Barta and Temple with polynomials for a Coulomb-plus-quadratic potential in a ball

(a) A particle in the unit ball, with ψ = 0 on the boundary, has H = −∇² + V with V = −1/r − 20r² (ħ²/2m = 1). E₀ is its lowest energy. Enclose E₀.
(b) As in (a), with V = −2/r − 20r².

Bounds are rounded outwards (lower ones down, upper ones up), the second level without V is rounded down, and energy variances are rounded up. Gaps and percentages come from the rounded numbers as printed.

(a) The ground state has no node, so work among radial states. Here ∇²ψ = ψ″ + 2ψ′/r, with weight r².

If ψ > 0 inside, Barta's inequality gives E₀ ≥ inf U, where U = Hψ/ψ.

For ψ = (1 − r)(1 + r/2) = 1 − r/2 − r²/2, Hψ = 7/2 + r/2 − 20r² + 10r³ + 10r⁴, and
  (1 − r)(2 + r)(U + 1/3) = 23/3 + 2r/3 − 121r²/3 + 20r³ + 20r⁴ = (r − 7/10)²(517/60 + 48r + 20r²) + (169/20)(r − 83/130)² ≥ 0
so E₀ ≥ −1/3 > −0.34.

Without V the second level of this sector is 4π² > 39. As for hydrogen, −(1/10)∇² − 1/r ≥ −(1/2)²/(1/10) = −5/2, which leaves 9/10 of the kinetic energy. As
  V + 1/r + 20 = 20 − 20r² = 20(1 − r²) ≥ 0
H's second level is E₁ ≥ 351/10 − 5/2 − 20 > 12 = ρ. If E₁ ≥ ρ, then (H − E₀)(H − ρ) ≥ 0, so a state of mean energy η < ρ and variance σ² gives Temple's bounds η − σ²/(ρ − η) ≤ E₀ ≤ η.

For ψ = 1 − 2r² + r³, (H − 2)ψ = −1/r + 10 − 10r − 17r² − 2r³ + 40r⁴ − 20r⁵. Averaging over the normalized measure, ⟨rⁿ⟩ = 3/(n + 3). Then
  ‖ψ‖² = ⟨1 − 4r² + 2r³ + 4r⁴ − 4r⁵ + r⁶⟩ = 1 − 12/5 + 1 + 12/7 − 3/2 + 1/3 = 31/210
  (ψ, (H − 2)ψ) = ⟨−1/r + 10 − 8r − 38r² + 28r³ + 64r⁴ − 33r⁵ − 82r⁶ + 80r⁷ − 20r⁸⟩ = −3/2 + 10 − 6 − 114/5 + 14 + 192/7 − 99/8 − 82/3 + 24 − 60/11 = −317/9240
  ‖(H − 2)ψ‖² = ⟨1/r² − 20/r + 120 − 166r − 236r² + 220r³ + 1169r⁴ − 1132r⁵ − 956r⁶ + 520r⁷ + 1680r⁸ − 1600r⁹ + 400r¹⁰⟩ = 3 − 30 + 120 − 249/2 − 708/5 + 110 + 501 − 849/2 − 956/3 + 156 + 5040/11 − 400 + 1200/13 = 2623/2145
so η = 2 + (−317/9240)/(31/210) = 2411/1364 and σ² = (2623/2145)/(31/210) − (317/1364)² < 8.23. Thus E₀ ≥ 2411/1364 − 8.23/(12 − 2411/1364) > 0.96.

So 0.96 ≤ E₀ ≤ 1.77, a gap of 8.0% of the kinetic energy (10.1). Numerically (uncertified) E₀ ≈ 1.533. On the same scale the lower bounds −0.34 and 0.96 miss it by 19% and 5.7%, and the upper by 2.3%.

(b) For ψ = (1 − r)(1 − r/20) = 1 − 21r/20 + r²/20, Hψ = 1/(10r) + 9/5 − r/10 − 20r² + 21r³ − r⁴, and
  r(1 − r)(20 − r)(U + 18/5) = 2 + 108r − 388r²/5 − 1982r³/5 + 420r⁴ − 20r⁵ = (r − 3/4)²[r²(390 − 20r) + 3997r/20 + 14/5] + (17/40 − 69r/320) ≥ 0
so E₀ ≥ −18/5 = −3.6.

For ψ = (1 − r)(1 + r²/2) = 1 − r + r²/2 − r³/2, Hψ = −1 + 5r − 19r² + 20r³ − 10r⁴ + 10r⁵, and
  (1 − r)(2 + r²)(U + 23/10) = 13/5 + 27r/5 − 357r²/10 + 377r³/10 − 20r⁴ + 20r⁵ = r(r − 3/5)²(353/10 + 4r + 20r²) + (261/50)(r − 7/10)² + 211/5000 ≥ 0
so E₀ ≥ −23/10 = −2.3.

As for hydrogen, −(1/5)∇² − 2/r ≥ −1²/(1/5) = −5, which leaves 4/5 of the kinetic energy. As
  V + 2/r + 20 = 20 − 20r² = 20(1 − r²) ≥ 0
H's second level is E₁ ≥ 156/5 − 5 − 20 > 6 = ρ.

For ψ = 1 − r, (H + 1)ψ = 3 − r − 20r² + 20r³. Averaging over the normalized measure, ⟨rⁿ⟩ = 3/(n + 3). Then
  ‖ψ‖² = ⟨1 − 2r + r²⟩ = 1 − 3/2 + 3/5 = 1/10
  (ψ, (H + 1)ψ) = ⟨3 − 4r − 19r² + 40r³ − 20r⁴⟩ = 3 − 3 − 57/5 + 20 − 60/7 = 1/35
  ‖(H + 1)ψ‖² = ⟨9 − 6r − 119r² + 160r³ + 360r⁴ − 800r⁵ + 400r⁶⟩ = 9 − 9/2 − 357/5 + 80 + 1080/7 − 300 + 400/3 = 151/210
so η = −1 + (1/35)/(1/10) = −5/7 and σ² = (151/210)/(1/10) − (2/7)² = 1045/147. Thus E₀ ≥ −5/7 − (1045/147)/(6 + 5/7) = −250/141 > −1.78.

So −1.78 ≤ E₀ ≤ −0.71, a gap of 11% of the kinetic energy (10.0). Numerically (uncertified) E₀ ≈ −0.789. On the same scale the lower bounds −3.60, −2.30 and −1.78 miss it by 28%, 15% and 9.9%, and the upper by 0.79%.